Two-sided bounds on the π ionization energies of 1,2,3-triazine

1,2,3-Triazine, C₃H₃N₃, is the planar ring N–N–N–CH–CH–CH, numbered 1 to 6 in that order. The ring atoms lie on a circle in the yz plane, with z pointing from its centre to N2 and numbers increasing from +z towards +y, and outside bonds are radial. Its bonds, and their symmetric copies, are N1–N2 = 1.32, N3–C4 = 1.33, C4–C5 = 1.39 and C–H = 1.09 Å. Ĥ is the Coulomb Hamiltonian of 6 π electrons (36 more are frozen) in 6 orbitals: π₁² π₂² π₃² of Hartree–Fock (RHF) in cc-pVDZ, and the 3 virtual π combinations closest to the STO-3G space. Its rounded integrals define a finite-basis problem, not the continuum one. Energies are in eV, with totals counted from E(RHF) = −278.631 Eh. The Fock levels are π₁ −16.67 (27% on N2), π₂ −11.85 (30% each on N1 and N3), π₃ −11.27 (41% on C5), π₄ 4.14 (38% on N2), π₅ 4.69 (30% each on C4 and C6) and π₆ 10.77 (22% on C5). Percentages are uncertified weights of orbitals on atoms and, below, of vectors in excitations i → a of the RHF determinant (only the largest are listed).

ψ is the lowest of 95 ¹A₁ states (in C₂v). Bound the vertical ionization energies I₁ ≤ I₂ ≤ …, counted within each symmetry, to ²B₁ and ²A₂ states of C₃H₃N₃⁺ in the same orbitals, with trial spaces of up to n + 1 holes and n particles (1h, 2h1p, …) and sharp floors under higher levels. Bounds are rounded outwards. Widths are taken from the printed bounds; other table entries, intermediate steps and diagnostics use unrounded values.

As exceptions, the intervals for I + ε and comparisons between bounds come from the printed numbers. In the tables, the Ritz value θ₁ is an upper bound, and so is rounded up.

A converged Temple bound fixes ψ's energy at −2.2558. Counted from there, Ritz values θ_j are upper bounds on I_j. Let W be the Gram matrix of their residuals, with W₁₁ = σ₁². Let β_m be level m + 1, rounded down after an untimed diagonalization and proved by a Cholesky factorization, so that I_(m+1) ≥ β_m. If θ_m < β_m, the eigenvalues of the m×m matrix θ_j δ_jk − W_jk/√((β_m − θ_j)(β_m − θ_k)) are lower bounds on I₁ to I_m (Lehmann; Temple for m = 1).

²B₁ has 108 states, beginning with 89% π₃ hole, 65% π₁ hole, 44% π₃² → π₄ and 30% π₂ π₃ → π₅, and β₁ = 15.05, β₂ = 17.96 and β₃ = 19.17. The bare π₃ hole has θ = 11.270 + 2.256, and 26% of its variance is from 2h1p terms; its largest part is 14% π₁ π₂ π₃ → π₅ π₆. At 3h2p, θ₁ = 11.536, θ₂ = 15.203, W₁₁ = 3.564, W₂₂ = 4.906 and |W₁₂| = 0.05191. Temple gives I₁ ≥ 11.536 − 3.564/(15.05 − 11.536) ≈ 10.52. For m = 2 the diagonal is 11.536 − 3.564/6.424 = 10.98 and 15.203 − 4.906/2.757 = 13.42, and the coupling 0.05191/√(6.424×2.757) = 0.0123, so I₁ ≥ 10.98 and I₂ ≥ 13.42.
space | size | ms | θ₁ | σ₁ | I₁ ≥ (m = 1) | I₁ ≥ (m = 2) | I₁ ≥ (m = 3) | I₂ without β₁
1h | 2 | 0.6 | 13.53 | 6.43 | −13.65 | – | – | ≤ 18.93
2h1p | 16 | 0.6 | 12.76 | 5.50 | −0.43 | −7.43 | – | [6.96, 16.65]
3h2p | 54 | 1 | 11.54 | 1.89 | 10.52 | 10.98 | −36.50 | [13.42, 15.21]
4h3p | 92 | 1 | 11.47 | 1.15 | 11.10 | 11.26 | 11.29 | [14.74, 15.10]
5h4p | 106 | 2 | 11.4413 | 0.0246 | 11.4410 | 11.4411 | 11.4411 | [15.0548, 15.0561]
At 4h3p, m = 3 is 2.1 times as tight as Temple. At 3h2p, m = 3 is 47 times looser than Temple.

²A₂ has 102 states, beginning with 87% π₂ hole, 66% π₂ π₃ → π₄, 23% π₂ π₃ → π₄ and 39% π₂² → π₅, and β₁ = 18.39, β₂ = 19.14 and β₃ = 20.82. The bare π₂ hole has θ = 11.846 + 2.256, and 32% of its variance is from 2h1p terms; its largest part is 14% π₁ π₂ → π₄. At 2h1p, Temple gives I₁ ≥ 13.121 − 5.453²/(18.39 − 13.121) ≈ 7.47.
space | size | ms | θ₁ | σ₁ | I₁ ≥ (m = 1) | I₁ ≥ (m = 2) | I₁ ≥ (m = 3)
1h | 1 | 0.4 | 14.11 | 6.58 | 4.00 | – | –
2h1p | 14 | 0.6 | 13.13 | 5.45 | 7.47 | – | –
3h2p | 51 | 0.9 | 11.93 | 1.98 | 11.31 | −60.47 | 3.70
4h3p | 88 | 1 | 11.84 | 1.09 | 11.65 | 11.66 | 11.70
5h4p | 101 | 2 | 11.8139 | 0.0892 | 11.8126 | 11.8127 | 11.8129
At 4h3p, m = 3 is 1.4 times as tight as Temple. At 3h2p, m = 2 is 120 times looser than Temple.

The best bounds, including those from β, compare with Koopmans' theorem (ε is the Fock level, as rounded) as follows, for the distinct tabulated levels enclosed to within 2 eV:
state | largest part | I | width/I | Koopmans' −ε | I + ε
1 ²B₁ | 89% π₃ hole | [11.4411, 11.4413] | 0.0017% | 11.27 | [0.1711, 0.1713]
1 ²A₂ | 87% π₂ hole | [11.8129, 11.8139] | 0.0085% | 11.85 | [−0.0371, −0.0361]
2 ²B₁ | 65% π₁ hole | [15.0548, 15.0561] | 0.0086% | 16.67 | [−1.6152, −1.6139]